A band-filling lower bound for the infinite-U Hubbard model on the chain at n = 4/5

Spin-½ electrons move on an infinite one-dimensional lattice, and the operators c are projected so that no site is doubly occupied. The bonds are j–(j+1). Each site has two bonds.

  H = −Σ_bonds t T_ij,

with T_ij = Σ_σ (c†_iσ c_jσ + h.c.) and n_i = n_i↑ + n_i↓. Here t = 1. There are n = 4/5 electrons per site, and e is the ground-state energy per site. How well does Pauli's principle for the projected operators bound e?

Bounds are rounded outwards (lower ones down, upper ones up), and a tiny safety margin can shift even round values. Gaps and percentages come from the printed numbers.

All sites are equivalent, so a ground state averaged over lattice symmetries and spin rotations has ⟨n_iσ⟩ = 2/5. The projected operators obey {c_iσ, c†_jσ} = δ_ij (1 − n_i,−σ), so a level ε of the hopping matrix holds at most 3/5 of an electron of each spin. For any μ,
  e ≥ 0.8μ + 2 avg f(ε), with f = min(0, τ) and τ = (3/5)(ε − μ),
where avg is the mean over the levels.

The band is ε = −2 cos k. Let w sum the products of t over the walks of j steps from the origin to each site. By j:
    1: 1 on (−1), (1). Σw² = 2.
    2: 2 on (0); 1 on (−2), (2). Σw² = 6.
    3: 3 on (−1), (1); 1 on (−3), (3). Σw² = 20.
    4: 6 on (0); 4 on (−2), (2); 1 on (−4), (4). Σw² = 70.
    5: 10 on (−1), (1); 5 on (−3), (3); 1 on (−5), (5). Σw² = 252.
    6: 20 on (0); 15 on (−2), (2); 6 on (−4), (4); 1 on (−6), (6). Σw² = 924.
The moment M_j = avg ε^j is (−1)^j w at the start, and M_2j = Σw². So M_2 = 2, M_4 = 6, M_6 = 20 and M_8 = 70, and odd ones vanish.

A site's |t| add up to 2, so x = ε/2 lies in [−1, 1], and any polynomial p(x) ≤ f there gives a bound. It suffices that p ≤ 0 and p ≤ τ, which exact root isolation confirms. The mean of x^j is M_j/2^j.
  μ = 0.5: τ = 0.6ε − 0.3, p = −0.4x² + 0.8x − 0.401, and 0.4 + 2(−0.401 − 0.4 × 0.5) gives e ≥ −0.8020.
  μ = 1.2: τ = 0.6ε − 0.72, p = −0.163x⁴ − 0.261x³ − 0.09x² + 1.212x − 0.722, and 0.96 + 2(−0.722 − 0.09 × 0.5 − 0.163 × 0.375) gives e ≥ −0.6963.
  μ = 1: τ = 0.6ε − 0.6, p = 0.33x⁶ + 0.2x⁵ − 0.593x⁴ − 0.542x³ − 0.034x² + 1.241x − 0.605, and 0.8 + 2(−0.605 − 0.034 × 0.5 − 0.593 × 0.375 + 0.33 × 0.3125) gives e ≥ −0.6825.
For the last, with each entry rounded from its exact value:
ε | τ | f | p
−2 | −1.800 | −1.800 | −1.801
−1.5 | −1.500 | −1.500 | −1.503
−1 | −1.200 | −1.200 | −1.204
−0.5 | −0.900 | −0.900 | −0.911
0 | −0.600 | −0.600 | −0.605
0.5 | −0.300 | −0.300 | −0.307
1 | 0 | 0 | −0.086
1.5 | 0.300 | 0 | −0.003
2 | 0.600 | 0 | −0.003

Upper bounds come from trial states. Uncorrelated sites, filled at random, have energy 0. A Fermi sea with one fixed spin direction on each site (a net spin of 0.40 per site) gives e ≤ −0.3741. A matrix-product state of bond dimension 16 gives e ≤ −0.3741, with Sᶻ = 2/5 per cell. A gap is the distance from a lower bound to −0.3741, relative to the energy 0.3741 gained over the uncorrelated sites.

Higher degrees use longer walks:
highest degree allowed | μ | lower bound | gap | seconds
2 | 0.5 | −0.8020 | 114% | 0.1
4 | 1.2 | −0.6963 | 86% | <0.1
6 | 1 | −0.6825 | 82% | 0.1
8 | 1.1 | −0.6753 | 81% | 0.2
12 | 0.99 | −0.6672 | 78% | 0.2
16 | 1.02 | −0.6650 | 78% | 0.3
24 | 1 | −0.6633 | 77% | 0.4

Without the projection, the degree-24 bound on the free band is −1.2142, a gap of 225%. The table's last row closes 66% of that.

Anderson's bound instead spreads one cell of H − μN over equivalent terms of an operator h on the sites 0 1 2 3 4 5, numbered from 1, and takes its lowest level over all particle numbers. The best weights, at μ = 1.58, round to
  h = −0.27(T_12 + T_56)/2 − 0.46(T_23 + T_45)/2 − 0.27 T_34 − 0.17(n_1 + n_6)/2 − 0.59(n_2 + n_5)/2 − 0.82(n_3 + n_4)/2.
With 0, 1, 2, … electrons the lowest levels are about 0.00, −0.79, −1.28, −1.55, −1.651, −1.652, −1.58. The proved minimum gives e ≥ −1.6516 + 1.58 × 0.8 = −0.3876. A separate certificate, not shown, has less rounded coefficients, and its own minimum over all particle numbers gives −0.3874.
Below, n varies, and new upper bounds are from mean-field states.
n | no projection | degree 24 | cluster | upper bound
1/8 | −0.2489 | −0.2487 | −0.2501 | −0.2436
1/4 | −0.4885 | −0.4845 | −0.4638 | −0.4501
1/2 | −0.9026 | −0.8291 | −0.6667 | −0.6366
3/4 | −1.1792 | −0.7589 | −0.4638 | −0.4501
4/5 | −1.2142 | −0.6633 | −0.3874 | −0.3741
7/8 | −1.2521 | −0.4615 | −0.2501 | −0.2436
The cluster beats the degree-24 bound at n = 1/4, 1/2, 3/4, 4/5 and 7/8.

Result: −0.3874 ≤ e ≤ −0.3741, a gap of 3.6%. The lower bound comes from the separate certificate for the cluster.